An angle-dependent inverse-square term in three dimensions

(a) In polar coordinates in three dimensions, let K = −∇² − 4/r + V(θ)/r² with V = 2 + cos²θ + 2 cos⁴θ (ħ²/2m = 1). Decide whether K is bounded below, and if so enclose its lowest energy E₀.
(b) As in (a), with V = 2 + 2 cos²θ + 2 cos⁴θ.
(c) As in (a), with V = 2 + 9 cos²θ + 2 cos⁴θ.

Bounds are rounded outwards (lower ones down, upper ones up). Gaps and percentages come from the rounded numbers as printed.

(a) Let Λ be the lowest level of the angular operator H = L² + V. The radial problem has Λ/r², so by Hardy's inequality K is bounded below if Λ > −1/4, and not if Λ < −1/4. The ground state of H has no node, so work among functions of θ alone. The angular Laplacian is Δψ = ψ″ + ψ′ cot θ, with weight sin θ. With c = cos θ ∈ [−1, 1], V = 2c⁴ + c² + 2.

For real W(θ), integrating ‖ψ′ + Wψ‖² by parts gives H = A†A + U, with A = d/dθ + W and U = V + div W − W², where div W = W′ + W cot θ. As A†A ≥ 0, Λ ≥ inf U, and a number lies under U if the difference can be written with no negative term. With W = (bc³ + ac) sin θ, U = b²c⁸ + (2ab − b²)c⁶ + (a² − 2ab + 5b + 2)c⁴ + (−a² + 3a − 3b + 1)c² + 2 − a, and inf U is largest near a = −0.622 and b = −0.470. For W = (−c³/2 − 31c/50) sin θ,
  div W = −5c⁴/2 − 9c²/25 + 31/50 and W² = −c⁸/4 − 37c⁶/100 + 589c⁴/2500 + 961c²/2500
  U = c⁸/4 + 37c⁶/100 − 1839c⁴/2500 + 639c²/2500 + 131/50
  U − 131/50 = c²(c² − 3/5)²(c²/4 + 109/200) + (1/8)c²(c² − 429/625)² + 198c²/390625 ≥ 0
so Λ ≥ 131/50 = 2.62.

Take ψ = 1 − c²/3, so that ψ′ = (2c/3) sin θ. Averaging over the normalized measure, ⟨cⁿ⁺²⟩/⟨cⁿ⟩ = (n + 1)/(n + 3) and odd moments vanish, so ⟨c²⟩ = 1/3, ⟨c⁴⟩ = 1/5, ⟨c⁶⟩ = 1/7 and ⟨c⁸⟩ = 1/9. Then
  norm = ⟨c⁴/9 − 2c²/3 + 1⟩ = 1/45 − 2/9 + 1 = 4/5
  kinetic = ⟨−4c⁴/9 + 4c²/9⟩ = −4/45 + 4/27 = 8/135
  potential = ⟨2c⁸/9 − 11c⁶/9 + 14c⁴/9 − c²/3 + 2⟩ = 2/81 − 11/63 + 14/45 − 1/9 + 2 = 5812/2835
and Λ ≤ (8/135 + 5812/2835)/(4/5) = 1495/567 < 2.63669.

So K is bounded below. Its Friedrichs extension has E₀ = −16/(1 + 2√(Λ + 1/4))², which increases with Λ: E₀ ≥ −16/(1 + 2√(287/100))² > −0.83090 and E₀ ≤ −16/(1 + 2√(6547/2268))² < −0.82717.

So −0.83090 ≤ E₀ ≤ −0.82717, a gap of 0.45% of the binding energy. Numerically (uncertified) E₀ ≈ −0.827316. On the same scale the lower bound misses it by 0.43%, and the upper by 0.018%.

(b) With c = cos θ ∈ [−1, 1], V = 2c⁴ + 2c² + 2.

With W = (bc³ + ac) sin θ, U = b²c⁸ + (2ab − b²)c⁶ + (a² − 2ab + 5b + 2)c⁴ + (−a² + 3a − 3b + 2)c² + 2 − a, and inf U is largest near a = −0.873 and b = −0.533. For W = (−21c³/40 − 7c/8) sin θ,
  div W = −21c⁴/8 − 21c²/20 + 7/8 and W² = −441c⁸/1600 − 1029c⁶/1600 + 49c⁴/320 + 49c²/64
  U = 441c⁸/1600 + 1029c⁶/1600 − 249c⁴/320 + 59c²/320 + 23/8
  U − 43/15 = c²(c² − 1/2)²(441c²/1600 + 147/160) + (459/6400)(c² − 145/459)² + 691/587520 ≥ 0
so Λ ≥ 43/15 > 2.86666.

Take ψ = 1 − 7c²/16, so that ψ′ = (7c/8) sin θ. Averaging over the normalized measure, ⟨cⁿ⁺²⟩/⟨cⁿ⟩ = (n + 1)/(n + 3) and odd moments vanish, so ⟨c²⟩ = 1/3, ⟨c⁴⟩ = 1/5, ⟨c⁶⟩ = 1/7 and ⟨c⁸⟩ = 1/9. Then
  norm = ⟨49c⁴/256 − 7c²/8 + 1⟩ = 49/1280 − 7/24 + 1 = 2867/3840
  kinetic = ⟨−49c⁴/64 + 49c²/64⟩ = −49/320 + 49/192 = 49/480
  potential = ⟨49c⁸/128 − 175c⁶/128 + 81c⁴/128 + c²/4 + 2⟩ = 49/1152 − 25/128 + 81/640 + 1/12 + 2 = 11849/5760
and Λ ≤ (49/480 + 11849/5760)/(2867/3840) = 24874/8601 < 2.89199.

So K is bounded below. Its Friedrichs extension has E₀ = −16/(1 + 2√(Λ + 1/4))², which increases with Λ: E₀ ≥ −16/(1 + 2√(187/60))² > −0.77942 and E₀ ≤ −16/(1 + 2√(108097/34404))² < −0.77451.

So −0.77942 ≤ E₀ ≤ −0.77451, a gap of 0.63% of the binding energy. Numerically (uncertified) E₀ ≈ −0.774549. On the same scale the lower bound misses it by 0.63%, and the upper by 0.0050%.

(c) With c = cos θ ∈ [−1, 1], V = 2c⁴ + 9c² + 2.

With W = ac sin θ, U = (a² + 2)c⁴ + (−a² + 3a + 9)c² + 2 − a, and inf U is largest near a = −2.14. For W = −2c sin θ,
  div W = 2 − 6c² and W² = 4c² − 4c⁴
  U = 6c⁴ − c² + 4
  U − 95/24 = 6c⁴ − c² + 1/24 = 6(c² − 1/12)² ≥ 0
so Λ ≥ 95/24 > 3.9583.

Take ψ = 1 − 5c²/6, so that ψ′ = (5c/3) sin θ. Averaging over the normalized measure, ⟨cⁿ⁺²⟩/⟨cⁿ⟩ = (n + 1)/(n + 3) and odd moments vanish, so ⟨c²⟩ = 1/3, ⟨c⁴⟩ = 1/5, ⟨c⁶⟩ = 1/7 and ⟨c⁸⟩ = 1/9. Then
  norm = ⟨25c⁴/36 − 5c²/3 + 1⟩ = 5/36 − 5/9 + 1 = 7/12
  kinetic = ⟨−25c⁴/9 + 25c²/9⟩ = −5/9 + 25/27 = 10/27
  potential = ⟨25c⁸/18 + 35c⁶/12 − 209c⁴/18 + 17c²/3 + 2⟩ = 25/162 + 5/12 − 209/90 + 17/9 + 2 = 3463/1620
and Λ ≤ (10/27 + 3463/1620)/(7/12) = 4063/945 < 4.2995.

So K is bounded below. Its Friedrichs extension has E₀ = −16/(1 + 2√(Λ + 1/4))², which increases with Λ: E₀ ≥ −16/(1 + 2√(101/24))² > −0.6145 and E₀ ≤ −16/(1 + 2√(17197/3780))² < −0.5769.

So −0.6145 ≤ E₀ ≤ −0.5769, a gap of 6.5% of the binding energy. Numerically (uncertified) E₀ ≈ −0.57979. On the same scale the lower bound misses it by 6.0%, and the upper by 0.50%.